Flux 0 or π in the t–J model on a chain with four-rings, hexagons and four sites per cell

Spin-½ electrons move on an infinite one-dimensional lattice with sites A, B, C and D in each cell, and the operators c are projected so that no site is doubly occupied. Each cell's bonds, with the far end's cell offset in brackets, are of three types:
  α: A–B, C–D
  β: A–C, B–D
  γ: B–D(1), C–A(1)
Each site has three bonds.

  H = Σ_bonds [−t T_ij + J(S_i·S_j − (1/4) n_i n_j)],

with T_ij = Σ_σ (c†_iσ c_jσ + h.c.), n_i = n_i↑ + n_i↓ and S_i the spin at i. Here t = 1 and J = 0.5. In a second model t has the opposite sign on B–D and C–D, in every cell. Which has the lower ground-state energy per site e, at n = 1/8, 1/4, 1/2, 5/8 and 3/4 electrons per site?

Bounds are rounded outwards (lower ones down, upper ones up), and a tiny safety margin can shift even round values. Gaps come from the printed numbers.

Only the product of signs around a ring matters. The mean diagonal element of the k-th power of the matrix −t_ij sums closed walks of k steps. For k = 2 to 8 it is 3, 0, 17, 0, 123, 0 and 961 in the first model, and 3, 0, 17, 0, 99, 0 and 577 in the second, so rings of six sites tell them apart.

Lower bounds come from Anderson's argument. In a symmetry-averaged state equivalent terms have equal means, so one cell of H − μ Σ n_i has the same mean as any cluster operator h with the same total coefficient for each type of term. That mean is at least the lowest level of h over all particle numbers. All sites are equivalent. In the second model the symmetries may change signs of c, so within a type a hopping on a reversed bond counts with a minus sign. The coefficients are optimized on the sites A0 B0 C0 D0 A1, and then on A0 B0 C0 D0 A1 B1 C1 D1 A2, in 2 s a point. Sites are named by position, so B1 is site B of cell 1. Upper bounds are from matrix-product states of bond dimension up to 56. The gap between the two is given relative to the energy that the upper bound gains over uncorrelated sites, filled at random.

For the first model at n = 1/2, with sites numbered from 1 as listed, the coefficients on five sites, at μ = −0.19, round to
  h = −0.52 T_12 − 1.48 T_34 − 1.48 T_13 − 0.52 T_24 − 2 T_35 + 0.58 S_1·S_2 + 0.42 S_3·S_4 + 0.43 S_1·S_3 + 0.57 S_2·S_4 + S_3·S_5 − 0.17 n_1 n_2 − 0.08 n_3 n_4 − 0.08 n_1 n_3 − 0.17 n_2 n_4 − 0.25 n_3 n_5 − 0.01 n_1 + 0.14 n_2 + 0.38 n_3 − 0.01 n_4 + 0.26 n_5.
With 0, 1, 2, … electrons the lowest levels are about 0.00, −2.71, −3.736, −3.735, −3.56, −1.40. The proved minimum gives e ≥ [−3.7359 − 0.19 × 2]/4 ≥ −1.029.

For the second, the coefficients on five sites, at μ = −0.19, round to
  h = −0.52 T_12 + 1.48 T_34 − 1.48 T_13 + 0.52 T_24 − 2 T_35 + 0.58 S_1·S_2 + 0.42 S_3·S_4 + 0.43 S_1·S_3 + 0.57 S_2·S_4 + S_3·S_5 − 0.17 n_1 n_2 − 0.08 n_3 n_4 − 0.08 n_1 n_3 − 0.17 n_2 n_4 − 0.25 n_3 n_5 − 0.01 n_1 + 0.14 n_2 + 0.38 n_3 − 0.01 n_4 + 0.26 n_5.
The levels are about 0.00, −2.71, −3.736, −3.735, −3.56, −1.40. The proved minimum gives e ≥ [−3.7359 − 0.19 × 2]/4 ≥ −1.029.

The table's other lower bounds, including all those on 9 sites, come from separate certificates that are not shown. Unless stated otherwise, what follows uses the better lower bound in each row.
n | model | lower bound, 5 sites | lower bound, 9 sites | upper bound | uncorrelated sites | gap
1/8 | first | −0.376 | −0.370 | −0.353 | −0.003 | 4.9%
1/8 | second | −0.376 | −0.325 | −0.301 | −0.003 | 8.1%
1/4 | first | −0.705 | −0.662 | −0.621 | −0.012 | 6.7%
1/4 | second | −0.705 | −0.626 | −0.603 | −0.012 | 3.9%
1/2 | first | −1.029 | −0.900 | −0.856 | −0.047 | 5.4%
1/2 | second | −1.029 | −0.944 | −0.917 | −0.047 | 3.1%
5/8 | first | −1.013 | −0.912 | −0.838 | −0.073 | 9.7%
5/8 | second | −1.013 | −0.914 | −0.857 | −0.073 | 7.3%
3/4 | first | −0.883 | −0.815 | −0.778 | −0.105 | 5.5%
3/4 | second | −0.883 | −0.808 | −0.765 | −0.105 | 6.5%

The second energy minus the first lies, at
  n = 1/8: between −0.325 + 0.353 = 0.028 and −0.301 + 0.370 = 0.069, so the first model is lower.
  n = 1/4: between −0.626 + 0.621 = −0.005 and −0.603 + 0.662 = 0.059, so these bounds do not decide. The trial energies differ by 0.018.
  n = 1/2: between −0.944 + 0.856 = −0.088 and −0.917 + 0.900 = −0.017, so the second model is lower.
  n = 5/8: between −0.914 + 0.838 = −0.076 and −0.857 + 0.912 = 0.055, so these bounds do not decide. The trial energies differ by −0.019.
  n = 3/4: between −0.808 + 0.778 = −0.03 and −0.765 + 0.815 = 0.05, so these bounds do not decide. The trial energies differ by 0.013.
The 5-site bounds decide none of these. By continuity the two energies cross between n = 1/8 and 1/2.